Josephson array at offset charge 1/2 on the star lattice: moment bootstrap

On the infinite star lattice (the 3.12.12 tiling, whose triangles are joined by link bonds), each site has a phase θ and an integer charge n = −i∂/∂θ. A site has 2 triangle bonds and 1 link bond. With ν = n − 1/2 and θ_ij = θ_i − θ_j,
H = ½ Σ ν_i² − ½ Σ_triangle cos θ_ij − (1/8) Σ_link cos θ_ij.
Bound the ground-state energy per site, e.

Bounds and proved ranges are rounded outwards (lower ends down, upper ends up). Gaps come from the rounded bounds.

A first lower bound is an uncertainty relation. Let C + iS = ½ Σ_triangle exp i(θ − θ_j) + (1/8) exp i(θ − θ_link) around a site, so that C² + S² ≤ 81/64. For A = ν − i(1/2)S, A†A ≥ 0 reads ν² ≥ ½C − ¼S². A site's energy is at least ½ν² − ½C ≥ (1/8)C² − ¼C − 81/512, so e ≥ −145/512. Using instead ν² ≥ 1/4 and C ≤ 9/8 gives −7/16.

Trial states give the upper bounds −0.0967 from a mean-field product with ⟨n⟩ = 0.50 and |⟨exp iθ⟩| = 0.72; −0.1343 from a product of clusters of 3 sites.

The bootstrap works with the moments of a large periodic lattice's ground state, which stays a ground state when averaged over the space group, complex conjugation, the global phase and (θ, ν) → (−θ, −ν). Let 1 be a neighbour of site 0 across a triangle bond and 2 be a neighbour across a link bond, with a prime for another such neighbour, and average over the choices. Products are Weyl-ordered. Then
e = ½⟨ν²⟩ − ½⟨cos(θ₀ − θ₁)⟩ − (1/16)⟨cos(θ₀ − θ₂)⟩.
Minimizing this under constraints that the ground state obeys gives a lower bound. For any operators O, the matrix ⟨O†O′⟩ is positive (positivity), and ⟨[H, O]⟩ = 0 (stationarity). As no O can lower the energy, the matrix G(O, O′) = ½⟨O†[H, O′] + O′†[H, O]⟩ is positive too (stability). For example,
⟨[H, ν₀ exp i(θ₀ − θ₁)]⟩ = −1/4 − ¼⟨cos(θ₁ − θ₁′)⟩ − (1/16)⟨cos(θ₁ − θ₂)⟩ − ⟨ν₀ν₁ cos(θ₀ − θ₁)⟩ + ⟨ν₀² cos(θ₀ − θ₁)⟩ + ¼⟨cos(2θ₀ − 2θ₁)⟩ + ¼⟨cos(2θ₀ − θ₁ − θ₁′)⟩ + (1/16)⟨cos(2θ₀ − θ₁ − θ₂)⟩ = 0
⟨[H, ν₀ exp i(θ₀ − θ₂)]⟩ = −1/16 − ½⟨cos(θ₁ − θ₂)⟩ − ⟨ν₀ν₂ cos(θ₀ − θ₂)⟩ + ⟨ν₀² cos(θ₀ − θ₂)⟩ + (1/16)⟨cos(2θ₀ − 2θ₂)⟩ + ½⟨cos(2θ₀ − θ₁ − θ₂)⟩ = 0
G(ν, ν) = ½⟨cos(θ₀ − θ₁)⟩ + (1/16)⟨cos(θ₀ − θ₂)⟩
G(exp(iθ), exp(iθ)) = 1/2
G(ν exp(iθ), ν exp(iθ)) = 1/8 + (3/2)⟨ν²⟩ + ½⟨cos(θ₀ − θ₁)⟩ + (1/16)⟨cos(θ₀ − θ₂)⟩
G(exp(iθ), ν exp(iθ)) = 1/4 + ⟨ν²⟩

The first rung is positivity for the operators 1, ν₀, and ν_j and exp ±iθ_0j for the 3 neighbours j of site 0. Later rungs add stationarity and stability, which grow with the moments in use, and these groups of operators (not counting any that the first rung has):
phases (22 operators): exp iθ within four steps
far (34 operators): ν and exp iθ_ij on bonds with an end within two steps
two-step (14 operators): exp iθ_ik for two-step paths ijk that contain site 0
doubles (24 operators): exp 2iθ_ij on bonds at site 0, and exp ±i(θ_ji + θ_jk) for paths ijk that contain site 0
kicks (20 operators): exp iθ_i times 1, ν_i, ν_j or exp iθ_ij on the same bonds
currents (12 operators): ν_i exp ±iθ_ij there
integers: ⟨O†N(N − 1)O′⟩ is positive for phase factors O, as N = n₀ or n₀ + n_j is a whole number
Each dual certificate is checked in interval arithmetic. Its residual is controlled by a priori bounds from ⟨ν²⟩ ≤ 1.4, which holds because e is at most the energy of n = 0.

Each row keeps the earlier constraints. Where there was a choice, the first column shows the gap that each candidate would leave, and the best was taken. Gaps to −0.1343 are relative to the best trial state's gain over the state n = 0, which is 1/8 + 0.1343 = 0.2593.
gap if added | added | moments | largest matrix | e ≥ | gap | seconds (other candidates excluded)
– | first rung | 11 | 11 | −0.2244 | 35% | 0.01
phases 35%, far 32%, two-step 32%, doubles 20%, kicks 19%, currents 20%, integers 35%, stationarity 35%, stability 35% | kicks | 33 | 20 | −0.1839 | 19% | 0.02
phases 18%, far 18%, two-step 19%, doubles 19%, currents 19%, integers 18%, stationarity 19%, stability 18% | far | 86 | 45 | −0.1800 | 18% | 0.04
phases 18%, two-step 17%, doubles 17%, currents 17%, integers 17%, stationarity 17%, stability 16% | stability | 164 | 45 | −0.1770 | 16% | 0.08
phases 16%, two-step 16%, doubles 15%, currents 13%, integers 13%, stationarity 16% | currents | 176 | 57 | −0.1677 | 13% | 0.1
phases 13%, two-step 13%, doubles 11%, integers 9.7%, stationarity 12% | integers | 197 | 57 | −0.1594 | 9.7% | 0.2
phases 9.6%, two-step 9.4%, doubles 8.1%, stationarity 8.9% | doubles | 449 | 81 | −0.1554 | 8.1% | 0.5
phases 8.1%, two-step 7.9%, stationarity 8.0% | two-step | 545 | 93 | −0.1547 | 7.9% | 0.6
phases 7.9%, stationarity 7.8% | stationarity | 545 | 93 | −0.1544 | 7.8% | 0.7
– | phases | 731 | 93 | −0.1544 | 7.8% | 1
The last rung has 99 stationarity equations. Its gap is 11% without integers, 11% without currents, 8.7% without doubles, 8.4% without far, 8.1% without stability, 8.0% without two-step, 7.9% without stationarity and still 7.8% without kicks or without phases.

Some optimal moments of the first and last rungs follow. They are uncertified, and quantities at an optimum use their unrounded values. Extremizing a moment on the last rung, with the energy held below the best trial state's, proves a range for it. A dash marks a first-rung moment that isn't in e.
moment | first rung | last rung | proved range
⟨ν²⟩ | 0.23 | 0.36 | 0.32 to 0.44
⟨cos(θ₀ − θ₁)⟩ | 0.604 | 0.611 | 0.540 to 0.639
⟨cos(θ₀ − θ₂)⟩ | 0.57 | 0.42 | 0.01 to 0.56
⟨ν₀ν₁⟩ | – | −0.14 | −0.19 to −0.04
⟨cos(2θ₀ − 2θ₁)⟩ | – | 0.139 | 0.116 to 0.173
At the last optimum, G(exp(iθ), ν exp(iθ))² ≤ G(exp(iθ), exp(iθ)) G(ν exp(iθ), ν exp(iθ)) reads 0.605² ≤ 0.500 × 0.990. In all, −0.1544 ≤ e ≤ −0.1343. Fitted to the last rung's moments, the operator A ≈ ν₀ − 0.51i Σ_triangle sin θ_0j − 0.21i Σ_link sin θ_0j + 0.096i Σ_triangle sin 2θ_0j + 0.03i Σ_link sin 2θ_0j has ⟨A†A⟩ = 0.028 before rounding, against 0.36 for its first term alone, so its square is a nearly tight constraint.

With kicks, far, stability, currents and integers added, at other Josephson couplings:
factor | e ≥ | trial state's e | ⟨ν²⟩
1/4 | 0.0665 | 0.0748 | 0.249 to 0.290
1/2 | −0.003 | 0.013 | 0.252 to 0.343
2 | −0.523 | −0.499 | 0.39 to 0.64
4 | −1.364 | −1.332 | 0.67 to 0.92